Three lower bounds compared for a quadratic potential with a 1/r³ core in five dimensions

(a) A particle in five dimensions has H = −∇² + V with V = r²/10 + 1/r³ (ħ²/2m = 1). E₀ is its lowest energy. Bound E₀ by a solvable potential, by a factorization and by Temple's inequality.
(b) As in (a), with V = r²/5 + 1/r³.

Bounds are rounded outwards (lower ones down, upper ones up), and energy variances are rounded up. Gaps, percentages and ratios of misses come from the rounded numbers as printed.

(a) The ground state has no node, so work among radial states. Here ∇²ψ = ψ″ + 4ψ′/r, with weight r⁴.

The Kratzer potential V₀ = 451/(100r²) − 341/(50r) has levels eₙ = −116281/(100(10n + 31)²). Since
  r³(V − V₀ − 8/3) = r⁵/10 − 8r³/3 + 341r²/50 − 451r/100 + 1 = (r − 8/3)²[(r − 1/2)²(r/10 + 9/16) + 17r²/240 + r/240] + 1829r²/43200 + 22r/675 ≥ 0
min–max gives E₀ ≥ −121/100 + 8/3 = 437/300.

For real W(r), integrating ‖ψ′ + Wψ‖² by parts gives H = A†A + U, with A = d/dr + W and U = V + div W − W², where div W = W′ + 4W/r (it is enough to treat ψ that vanish near r = 0). As A†A ≥ 0, E₀ ≥ inf U, and a number lies under U if the difference can be written with no negative term. With W = kr + b + a/r, U = (1/10 − k²)r² − 2bkr − 2ak − b² + 5k + (4b − 2ab)/r + (3a − a²)/r² + 1/r³, and inf U is largest near a = −0.433, b = 0.122 and k = 0.299. For W = 3r/10 + 3/25 − 43/(100r),
  div W = 3/2 + 12/(25r) − 129/(100r²) and W² = 9r²/100 + 9r/125 − 609/2500 − 129/(1250r) + 1849/(10000r²)
  U = r²/100 − 9r/125 + 4359/2500 + 729/(1250r) − 14749/(10000r²) + 1/r³
  r³(U − 1683/1000) = r⁵/100 − 9r⁴/125 + 303r³/5000 + 729r²/1250 − 14749r/10000 + 1 = (r − 8/5)²[(r − 7/2)²(r/100 + 479/20000) + (121/20000)(r − 87/22)²] + 239r/50000 + 21/3125 ≥ 0
so E₀ ≥ 1683/1000 = 1.683.

Let E₁ be the next level in this sector. The isotonic potential V₀ = 25r²/256 + 153/(256r²) has levels eₙ = (5/16)(4n + 43/8). Since
  r³(V − V₀ + 1/20) = 3r⁵/1280 + r³/20 − 153r/256 + 1 = (r − 2)²(3r³/1280 + 3r²/320 + 5r/64 + 1/4) + r²/40 + 23r/256 ≥ 0
min–max gives E₁ ≥ 375/128 − 1/20 = 1843/640 > 17/6. If E₁ ≥ ρ, then (H − E₀)(H − ρ) ≥ 0, so a state of mean energy η < ρ and variance σ² gives Temple's bounds η − σ²/(ρ − η) ≤ E₀ ≤ η.

For ψ = φ = r² e^(−3r/2), (H + 9/4)ψ = (r²/10 + 12/r − 10/r² + 1/r³)φ. Averaging over the normalized φ², ⟨rⁿ⁺¹⟩/⟨rⁿ⟩ = (n + 9)/3, so ⟨1/r⁶⟩ = 81/2240, ⟨1/r⁵⟩ = 81/2240, ⟨1/r⁴⟩ = 27/560, ⟨1/r³⟩ = 9/112, ⟨1/r²⟩ = 9/56, ⟨1/r⟩ = 3/8, ⟨r⟩ = 3, ⟨r²⟩ = 10 and ⟨r⁴⟩ = 440/3. Then
  (ψ, (H + 9/4)ψ) = ⟨r²/10 + 12/r − 10/r² + 1/r³⟩ = 1 + 9/2 − 45/28 + 9/112 = 445/112
  ‖(H + 9/4)ψ‖² = ⟨r⁴/100 + 12r/5 − 2 + 1/(5r) + 144/r² − 240/r³ + 124/r⁴ − 20/r⁵ + 1/r⁶⟩ = 22/15 + 36/5 − 2 + 3/40 + 162/7 − 135/7 + 837/140 − 81/112 + 81/2240 = 106783/6720
so η = −9/4 + 445/112 = 193/112 and σ² = 106783/6720 − (445/112)² < 0.104. Thus E₀ ≥ 193/112 − 0.104/(17/6 − 193/112) > 1.629.

So 1.683 ≤ E₀ ≤ 1.724, a gap of 3.4% of the zero-point energy (1.20). Numerically (uncertified) E₀ ≈ 1.6908. On the same scale the lower bounds 1.456, 1.683 and 1.629 miss it by 20%, 0.65% and 5.2%, and the upper by 2.8%. Here the factorization comes 0.0618/0.0078 ≈ 7.9 times closer than Temple's inequality.

(b) The Kratzer potential V₀ = 126/(25r²) − 224/(25r) has levels eₙ = −12544/(25(5n + 16)²). Since
  r³(V − V₀ − 81/20) = r⁵/5 − 81r³/20 + 224r²/25 − 126r/25 + 1 = (r − 7/3)²[(r − 1/2)²(r/5 + 19/30) + (1/2)(r − 1/5)² + 157/29400] + 2599r²/66150 + 1549r/18900 ≥ 0
min–max gives E₀ ≥ −49/25 + 81/20 = 209/100.

With W = ar, U = (1/5 − a²)r² + 5a + 1/r³, and inf U is largest near a = 0.427. For W = 7r/16,
  div W = 35/16 and W² = 49r²/256
  U = 11r²/1280 + 35/16 + 1/r³
  r³(U − 989/432) = 11r⁵/1280 − 11r³/108 + 1 = (r − 8/3)²(11r³/1280 + 11r²/240 + 11r/135 + 44/405) + 829/3645 ≥ 0
so E₀ ≥ 989/432 > 2.289.

The isotonic potential V₀ = 49r²/256 + 153/(256r²) has levels eₙ = (7/16)(4n + 43/8). Since
  r³(V − V₀) = 11r⁵/1280 − 153r/256 + 1 = (r − 2)²(11r³/1280 + 11r²/320 + 103r/1024 + 1/4) + 13r³/5120 + 19r²/1280 ≥ 0
min–max gives E₁ ≥ 525/128 > 4.

For ψ = φ = r^(5/2) e^(−2r), (H + 4)ψ = (r²/5 + 18/r − 55/(4r²) + 1/r³)φ. Averaging over the normalized φ², ⟨rⁿ⁺¹⟩/⟨rⁿ⟩ = (n + 10)/4, so ⟨1/r⁶⟩ = 64/945, ⟨1/r⁵⟩ = 64/945, ⟨1/r⁴⟩ = 16/189, ⟨1/r³⟩ = 8/63, ⟨1/r²⟩ = 2/9, ⟨1/r⟩ = 4/9, ⟨r⟩ = 5/2, ⟨r²⟩ = 55/8 and ⟨r⁴⟩ = 2145/32. Then
  (ψ, (H + 4)ψ) = ⟨r²/5 + 18/r − 55/(4r²) + 1/r³⟩ = 11/8 + 8 − 55/18 + 8/63 = 361/56
  ‖(H + 4)ψ‖² = ⟨r⁴/25 + 36r/5 − 11/2 + 2/(5r) + 324/r² − 495/r³ + 3601/(16r⁴) − 55/(2r⁵) + 1/r⁶⟩ = 429/160 + 18 − 11/2 + 8/45 + 72 − 440/7 + 3601/189 − 352/189 + 64/945 = 252565/6048
so η = −4 + 361/56 = 137/56 and σ² = 252565/6048 − (361/56)² < 0.204. Thus E₀ ≥ 137/56 − 0.204/(4 − 137/56) > 2.315.

So 2.315 ≤ E₀ ≤ 2.447, a gap of 7.9% of the zero-point energy (1.67). Numerically (uncertified) E₀ ≈ 2.4157. On the same scale the lower bounds 2.090, 2.289 and 2.315 miss it by 20%, 7.6% and 6.0%, and the upper by 1.9%. Here Temple's inequality comes 0.1267/0.1007 ≈ 1.3 times closer than the factorization.